Local energies for the Ising model in a tilted field on a square

The bonds ⟨ij⟩ are 1–2, 1–4, 2–3, 3–4. With Pauli matrices, H = Σ J ZᵢZⱼ − Σ h Xᵢ − Σ b Zᵢ. Enclose the lowest eigenvalue E₀ for
  (a) J = −2; h = 3; b = 2
  (b) J = −1; h = 4; b = 2
  (c) J = −3; h = 2; b = 2

Bounds are rounded outwards (lower ones down, upper ones up). Percentages come from the rounded numbers as printed.

(a) No off-diagonal element is positive, so by Perron–Frobenius some ground state is nonnegative and has every symmetry. Up to the site permutations (1 2 3 4) and (1 3), the amplitudes (with their weights) are ψ₁ on ↑↑↑↑ (1), ψ₂ on ↓↑↑↑ (4), ψ₃ on ↓↓↑↑ (4), ψ₄ on ↓↑↓↑ (2), ψ₅ on ↓↓↓↑ (4), ψ₆ on ↓↓↓↓ (1). The weight w counts the configurations that share an amplitude. H is symmetric for the squared norm Σ wψ², and ⟨H⟩ = Σ wψ(Hψ)/Σ wψ². On the amplitudes, H acts as
  (Hψ)₁ = −16ψ₁ − 12ψ₂
  (Hψ)₂ = −3ψ₁ − 4ψ₂ − 6ψ₃ − 3ψ₄
  (Hψ)₃ = −6ψ₂ − 6ψ₅
  (Hψ)₄ = −6ψ₂ + 8ψ₄ − 6ψ₅
  (Hψ)₅ = −6ψ₃ − 3ψ₄ + 4ψ₅ − 3ψ₆
  (Hψ)₆ = −12ψ₅
The row sums are −28, −16, −12, −4, −8, −12, so E₀ ≥ −28 (Gershgorin).

For any positive ψ, the lowest level is a weighted average of the entry-by-entry ratios Hψ/ψ, as the overlap of ψ with that nonnegative ground state shows. So the least ratio is a lower bound (Barta), while ⟨H⟩ is an upper bound. ψ = (6, 2, 1, 1, 1, 1) gives Hψ = (−120, −35, −18, −10, −8, −12), with ratios −20, −17.5, −18, −10, −8, −12. The least gives E₀ ≥ −20, and ⟨H⟩ = (−720 − 280 − 72 − 20 − 32 − 12)/(36 + 16 + 4 + 2 + 4 + 1) = −1136/63 ≤ −18.0317.

ψ = (19, 5, 2, 2, 1, 1) gives Hψ = (−364, −95, −36, −20, −17, −12), with ratios of about −19.16, −19, −18, −10, −17, −12. The least gives E₀ ≥ −364/19 ≥ −19.1579, and ⟨H⟩ = (−6916 − 1900 − 288 − 80 − 68 − 12)/(361 + 100 + 16 + 8 + 4 + 1) = −4632/245 ≤ −18.9061.

ψ = (76, 19, 7, 5, 3, 2) gives Hψ = (−1444, −361, −132, −92, −51, −36), with ratios of about −19, −19, −18.86, −18.4, −17, −18. The least gives E₀ ≥ −19, and ⟨H⟩ = (−109744 − 27436 − 3696 − 920 − 612 − 72)/(5776 + 1444 + 196 + 50 + 36 + 4) ≤ −18.9821.

Hence −19 ≤ E₀ ≤ −18.9821, a gap of 0.60% of the trial energy's depth below the best unsymmetrized configuration (at −16). Numerically (uncertified) E₀ ≈ −18.9837, so the lower bound has 91% of the slack.

(b) Now
  (Hψ)₁ = −12ψ₁ − 16ψ₂
  (Hψ)₂ = −4ψ₁ − 4ψ₂ − 8ψ₃ − 4ψ₄
  (Hψ)₃ = −8ψ₂ − 8ψ₅
  (Hψ)₄ = −8ψ₂ + 4ψ₄ − 8ψ₅
  (Hψ)₅ = −8ψ₃ − 4ψ₄ + 4ψ₅ − 4ψ₆
  (Hψ)₆ = −16ψ₅ + 4ψ₆
The row sums are −28, −20, −16, −12, −12, −12, so E₀ ≥ −28.

ψ = (6, 3, 2, 2, 2, 2) gives Hψ = (−120, −60, −40, −32, −24, −24), with ratios −20, −20, −20, −16, −12, −12. The least gives E₀ ≥ −20, and ⟨H⟩ = (−720 − 720 − 320 − 128 − 192 − 48)/(36 + 36 + 16 + 8 + 16 + 4) = −532/29 ≤ −18.3448.

ψ = (17, 8, 5, 4, 3, 3) gives Hψ = (−332, −156, −88, −72, −56, −36), with ratios of about −19.53, −19.5, −17.6, −18, −18.67, −12. The least gives E₀ ≥ −332/17 ≥ −19.5295, and ⟨H⟩ = (−5644 − 4992 − 1760 − 576 − 672 − 108)/(289 + 256 + 100 + 32 + 36 + 9) = −6876/361 ≤ −19.0470.

ψ = (74, 33, 18, 15, 10, 7) gives Hψ = (−1416, −632, −344, −284, −192, −132), with ratios of about −19.14, −19.15, −19.11, −18.93, −19.2, −18.86. The least gives E₀ ≥ −96/5 = −19.2, and ⟨H⟩ = (−104784 − 83424 − 24768 − 8520 − 7680 − 924)/(5476 + 4356 + 1296 + 450 + 400 + 49) ≤ −19.1319.

Hence −19.2 ≤ E₀ ≤ −19.1319, a gap of 0.95% of the trial energy's depth below the best unsymmetrized configuration (at −12). Numerically E₀ ≈ −19.1320, so the lower bound has over 99% of the slack.

(c) Now
  (Hψ)₁ = −20ψ₁ − 8ψ₂
  (Hψ)₂ = −2ψ₁ − 4ψ₂ − 4ψ₃ − 2ψ₄
  (Hψ)₃ = −4ψ₂ − 4ψ₅
  (Hψ)₄ = −4ψ₂ + 12ψ₄ − 4ψ₅
  (Hψ)₅ = −4ψ₃ − 2ψ₄ + 4ψ₅ − 2ψ₆
  (Hψ)₆ = −8ψ₅ − 4ψ₆
The row sums are −28, −12, −8, 4, −4, −12, so E₀ ≥ −28.

ψ = (5, 1, 1, 1, 1, 1) gives Hψ = (−108, −20, −8, 4, −4, −12), with ratios −21.6, −20, −8, 4, −4, −12. The least gives E₀ ≥ −108/5 = −21.6, and ⟨H⟩ = (−540 − 80 − 32 + 8 − 16 − 12)/(25 + 4 + 4 + 2 + 4 + 1) = −84/5 = −16.8.

ψ = (14, 2, 1, 1, 1, 1) gives Hψ = (−296, −42, −12, 0, −4, −12), with ratios of about −21.14, −21, −12, 0, −4, −12. The least gives E₀ ≥ −148/7 ≥ −21.1429, and ⟨H⟩ = (−4144 − 336 − 48 − 16 − 12)/(196 + 16 + 4 + 2 + 4 + 1) = −4556/223 ≤ −20.4304.

ψ = (70, 9, 2, 2, 1, 1) gives Hψ = (−1472, −188, −40, −16, −10, −12), with ratios of about −21.03, −20.89, −20, −8, −10, −12. The least gives E₀ ≥ −736/35 ≥ −21.0286, and ⟨H⟩ = (−103040 − 6768 − 320 − 64 − 40 − 12)/(4900 + 324 + 16 + 8 + 4 + 1) ≤ −20.9868.

Hence −21.0286 ≤ E₀ ≤ −20.9868, a gap of 4.2% of the trial energy's depth below the best unsymmetrized configuration (at −20). Numerically E₀ ≈ −21.0028, so the lower bound has 62% of the slack.